The anatomy of a DQG certificate for the 1,3-butadiene radical anion (H₂CCHCHCH₂⁻), (9e, 9o)

The model geometry is planar C2h, with these bond lengths in Å: C1–C2, C3–C4 1.39; C2–C3 1.39; C1–H1, C4–H6 1.08; C1–H2, C4–H5 1.08; C2–H3, C3–H4 1.09. Angles: C3–C2–C1 127°, H3–C2–C1 117°, H1–C1–C2 122°, H2–C1–C2 122°. Dihedrals: C4–C3–C2–C1 180°, C3–C2–C1–H1 180°. H is the Coulomb Hamiltonian of 9 electrons in the 9 natural orbitals of a ²Au CASSCF/def2-SVP solution, with 11 inner orbitals (5 ag, 1 au, 5 bu) kept full. This finite model is defined by its integrals in double precision, and its lower bounds say nothing about the continuum.

Orbitals (C2h labels; main atomic weights):
1 (ag): σ(C2–C3); C2/C3 2p 74%, C2/C3 2s 22%
2 (bu): σ(C1–H1, C4–H6); H1/H6 1s 47%, C1/C4 2p 39%
3 (ag): σ(C1–H1, C4–H6); H1/H6 1s 48%, C1/C4 2p 39%
4 (bg): π(C1–C2, C3–C4); C1/C4 2p 73%, C2/C3 2p 25%
5 (au): π*(C1–C2, C3–C4); C1/C4 2p 73%, C2/C3 2p 23%
6 (bg): π*(C–C); C2/C3 2p 65%, C1/C4 2p 26%
7 (bu): σ*(C1–H1, C4–H6); H1/H6 1s 51%, C1/C4 2p 25%
8 (ag): σ*(C1–H1, C4–H6); H1/H6 1s 49%, C1/C4 2p 27%
9 (bu): σ*(C2–C3); C2/C3 2p 54%, C2/C3 2s 42%

The determinant Φ with occupations |222210000⟩ and unpaired spins up lies at −154.7250 hartree. E is H's lowest doublet eigenvalue, in millihartree (mEh) from there, and −E will be called the correlation energy. Which spin and symmetry blocks of the D, Q and G conditions carry the lower bound, and which squares hold its slack?

Energy bounds are rounded outwards (lower ones down, upper ones up). The gaps and percentages that follow come from the printed numbers, except the channels' shares in Φ and Ψ, which are rounded to add up to 100%.

⟨H⟩ is linear in the one- and two-electron density matrices (the moments), so its minimum under conditions that every state obeys is a lower bound, here certified in interval arithmetic. The minimizing moments are called the optimum. With annihilators a, occupations n = a†a and their total N, ⟨B†B⟩ ≥ 0 for any linear combination B of monomials aa (D), a†a† (Q) or a†a (G). For aaa (T1) or a†aa (T2), the three-electron terms cancel in ⟨B†B + BB†⟩ ≥ 0. T2′ is ⟨B†B + CC†⟩ ≥ 0, where C is of type a†aa and B adds single annihilators to it. The moments are averaged over the doublet (Φ's and Ψ's below, too), and obey the sum rules ⟨S²⟩ = 3/4 and ⟨X(N − 9)⟩ = 0 for X = 1 or a†a. So the 9 electrons form 12 singlet and 24 triplet pairs, as do the 9 holes. The singlet operators are P(p,q) = (a_p↑a_q↓ + a_q↑a_p↓)/√2, P(p,p) = a_p↑a_p↓ and C(p,q) = (a†_p↑a_q↑ + a†_p↓a_q↓)/√2, and the triplets are represented by R(p,q) = a_p↑a_q↑ and M(p,q) = a†_p↑a_q↓. Each condition thus splits into a singlet and a triplet channel, which are matrices with a row for each operator.

Full CI (2,188 ²Au functions) gives a state Ψ with the leading weights |222210000⟩ 0.937, |222111000⟩ 0.028, |211210110⟩ 0.0077, |222012000⟩ 0.0069, |022210002⟩ 0.0040, |220210020⟩ 0.0020 and occupations 1.989, 1.981, 1.981, 1.954, 0.999, 0.048, 0.019, 0.019, 0.011. Ψ proves E ≤ −72.660 and is numerically exact, so a lower bound's gap to that is its own slack. DQG gives E ≥ −83.83 in 0.5 s, a gap of 11.17 mEh, or 15% of the correlation energy.

The multipliers found write H − L = Σ w B†B, with L the bound and w ≥ 0 in mEh, up to the sum rules and the spin average. So in Φ the squares add up to −L = 83.83 mEh. These are the largest, with the leading terms of each normalized B (all such details are uncertified).
block | terms of B that annihilate Φ | its other terms | w | ⟨B†B⟩ in Φ | product
G singlet Bu | 0.44 C(7,8) − 0.43 C(2,3) + 0.43 C(8,7) + … | 0.09 C(6,5) + 0.07 C(5,4) − 0.03 C(9,1) + 0.02 C(8,2) − 0.02 C(7,3) + … | 1761 | 0.0074 | 13.0
G singlet Bu | 0.68 C(2,8) − 0.66 C(3,7) + 0.11 C(1,7) + … | 0.07 C(5,4) + 0.07 C(6,5) − 0.07 C(7,3) + 0.07 C(8,2) + … | 828 | 0.013 | 10.8
G singlet Ag | 0.68 C(2,7) − 0.68 C(3,8) + 0.13 C(2,9) + … | 0.09 C(4,4) − 0.07 C(8,3) + 0.07 C(7,2) + 0.07 C(5,5) − 0.06 C(1,1) + … | 840 | 0.012 | 10.1
G triplet Ag | 0.68 M(3,8) − 0.68 M(2,7) − 0.18 M(4,6) + … | −0.07 M(8,3) + 0.07 M(7,2) + 0.06 M(5,5) + 0.04 M(6,4) | 655 | 0.012 | 7.86
That is 50% of the sum.

In Ψ they add up to the gap, and the bound would be exact if every B annihilated Ψ. These are the largest there.
block | terms of B that annihilate Φ | its other terms | w | ⟨B†B⟩ in Ψ | product
G singlet Bg | 0.57 C(2,5) − 0.43 C(5,7) + 0.33 C(8,6) + … | 0.03 C(7,5) − 0.02 C(5,2) − 0.01 C(9,5) | 222 | 0.0039 | 0.866
G singlet Au | 0.54 C(3,5) + 0.43 C(5,8) − 0.34 C(2,4) + … | −0.03 C(8,5) − 0.02 C(5,3) + … | 221 | 0.0039 | 0.862
G triplet Ag | 0.57 M(4,6) + 0.39 M(8,8) + 0.37 M(7,7) + … | −0.08 M(5,5) − 0.05 M(6,4) + … | 327 | 0.0026 | 0.850
G singlet Ag | 0.55 C(9,9) − 0.28 C(8,8) − 0.27 C(7,7) + … | 0.55 C(1,1) − 0.27 C(2,2) − 0.26 C(3,3) + … | 1359 | 0.00040 | 0.544
That is 28% of the sum.

Each channel's share of those two sums, over all its squares before rounding, and the bound without it:
channel | rows | in Φ | in Ψ | E ≥ without it | factor on the gap
D singlet | 45 | 7% | 11% | −87.03 | ×1.29
D triplet | 36 | < 1% | 4% | −84.37 | ×1.05
Q singlet | 45 | 7% | 9% | −90.02 | ×1.55
Q triplet | 36 | < 1% | 1% | −83.85 | ×1.00
G singlet | 81 | 57% | 48% | −751 | ×60.7
G triplet | 81 | 29% | 27% | −96.8 | ×2.16

Without the G singlet, the optimum violates G, for example on orbitals 4 [π(C1–C2, C3–C4)], 5 [π*(C1–C2, C3–C4)] and 6 [π*(C–C)]. Take B₁ = a†₅↑a₆↑ and B₂ = a†₅↑a₄↑.
rounded mean of | Ψ | optimum
B₁†B₁ = (1−n₅↑)n₆↑ = n₆↑ − n₅↑n₆↑ | 0.017 | 0.118
B₂†B₂ = n₄↑(1−n₅↑) = n₄↑ − n₄↑n₅↑ | 0.494 | 0.076
B₁†B₂ = (1 − n₅↑)a†₆↑a₄↑ | −0.037 | −0.379
In the last column the cross term's size exceeds the Cauchy–Schwarz limit √(0.118×0.076) = 0.095. For B = B₁ + B₂, ⟨B†B⟩ = 0.118 + 0.076 − 2×0.379 = −0.564, against 0.437 in Ψ.

Without the G triplet, the optimum violates G, for example on orbitals 4 [π(C1–C2, C3–C4)], 5 [π*(C1–C2, C3–C4)] and 6 [π*(C–C)]. Take B₁ = a†₆↑a₄↓, B₂ = a†₅↑a₅↓ and B₃ = a†₄↑a₆↓.
rounded mean of | Ψ | optimum
B₁†B₁ = n₄↓(1−n₆↑) = n₄↓ − n₄↓n₆↑ | 0.970 | 0.975
B₂†B₂ = (1−n₅↑)n₅↓ = n₅↓ − n₅↑n₅↓ | 0.498 | 0.494
B₃†B₃ = (1−n₄↑)n₆↓ = n₆↓ − n₄↑n₆↓ | 0.017 | 0.017
B₁†B₂ = a†₄↓a₆↑a†₅↑a₅↓ = −a†₄↓a†₅↑a₆↑a₅↓ | 0.074 | 0.082
B₁†B₃ = a†₄↓a₆↑a†₄↑a₆↓ = −a†₄↑a†₄↓a₆↓a₆↑ | 0.082 | 0.142
B₂†B₃ = a†₅↓a₅↑a†₄↑a₆↓ = −a†₄↑a†₅↓a₆↓a₅↑ | 0.074 | 0.082
For B = B₁ + B₂ − 6B₃, the last column gives ⟨B†B⟩ = 0.975 + 0.494 + 36×0.017 + 2×0.082 − 12×0.142 − 12×0.082 = −0.443, against 0.356 in Ψ.

Without the Q singlet, the optimum violates Q, for example on orbitals 4 [π(C1–C2, C3–C4)] and 5 [π*(C1–C2, C3–C4)]. Take B₁ = a†₄↑a†₄↓ and B₂ = a†₅↑a†₅↓.
rounded mean of | Ψ | optimum
B₁†B₁ = (1−n₄↑)(1−n₄↓) = 1 − n₄↑ − n₄↓ + n₄↑n₄↓ | 0.007 | 0.006
B₂†B₂ = (1−n₅↑)(1−n₅↓) = 1 − n₅↑ − n₅↓ + n₅↑n₅↓ | 0.003 | −0.004
B₁†B₂ = a₄↓a₄↑a†₅↑a†₅↓ = a†₅↑a†₅↓a₄↓a₄↑ | 0.000 | −0.063
The last column's −0.004 for B₂ is already impossible, and the cross term makes it worse. For B = B₁ + B₂, ⟨B†B⟩ = 0.006 − 0.004 − 2×0.063 = −0.124, against 0.010 in Ψ.

Without the D singlet, the optimum violates D, for example on orbitals 5 [π*(C1–C2, C3–C4)] and 6 [π*(C–C)]. Take B₁ = a₆↓a₆↑ and B₂ = a₅↓a₅↑.
rounded mean of | Ψ | optimum
B₁†B₁ = n₆↑n₆↓ | 0.007 | 0.018
B₂†B₂ = n₅↑n₅↓ | 0.002 | 0.015
B₁†B₂ = a†₆↑a†₆↓a₅↓a₅↑ | 0.000 | −0.040
In the last column the cross term's size exceeds the Cauchy–Schwarz limit √(0.018×0.015) = 0.016. For B = B₁ + B₂, ⟨B†B⟩ = 0.018 + 0.015 − 2×0.040 = −0.047, against 0.009 in Ψ.

Without the D triplet, the optimum violates D, for example on orbitals 1 [σ(C2–C3)] and 9 [σ*(C2–C3)]. For B = a₉↑a₁↑, B†B = n₁↑n₉↑ has the mean 0.0003 in Ψ, but −0.0009 in that optimum.

Dropping a single symmetry block of G gives these lower bounds, and factors on the gap.
symmetry | rows | singlet | triplet
Ag | 23 | −131.1 (×5.23) | −91.37 (×1.68)
Bg | 18 | −85.91 (×1.19) | −83.85 (×1.00)
Au | 18 | −86.16 (×1.21) | −83.84 (×1.00)
Bu | 22 | −667 (×53.2) | −90.87 (×1.63)

Adding three-index channels to DQG, one at a time:
added | rows | E ≥ | gap closed | seconds
T1 doublet | 240 | −75.91 | 71% | 1.2
T1 quartet | 84 | −80.84 | 27% | 0.6
T2′ doublet | 738 | −72.955 | 97% | 6.0
T2′ quartet | 324 | −77.27 | 59% | 1.5
all four | 1386 | −72.936 | 98% | 7.4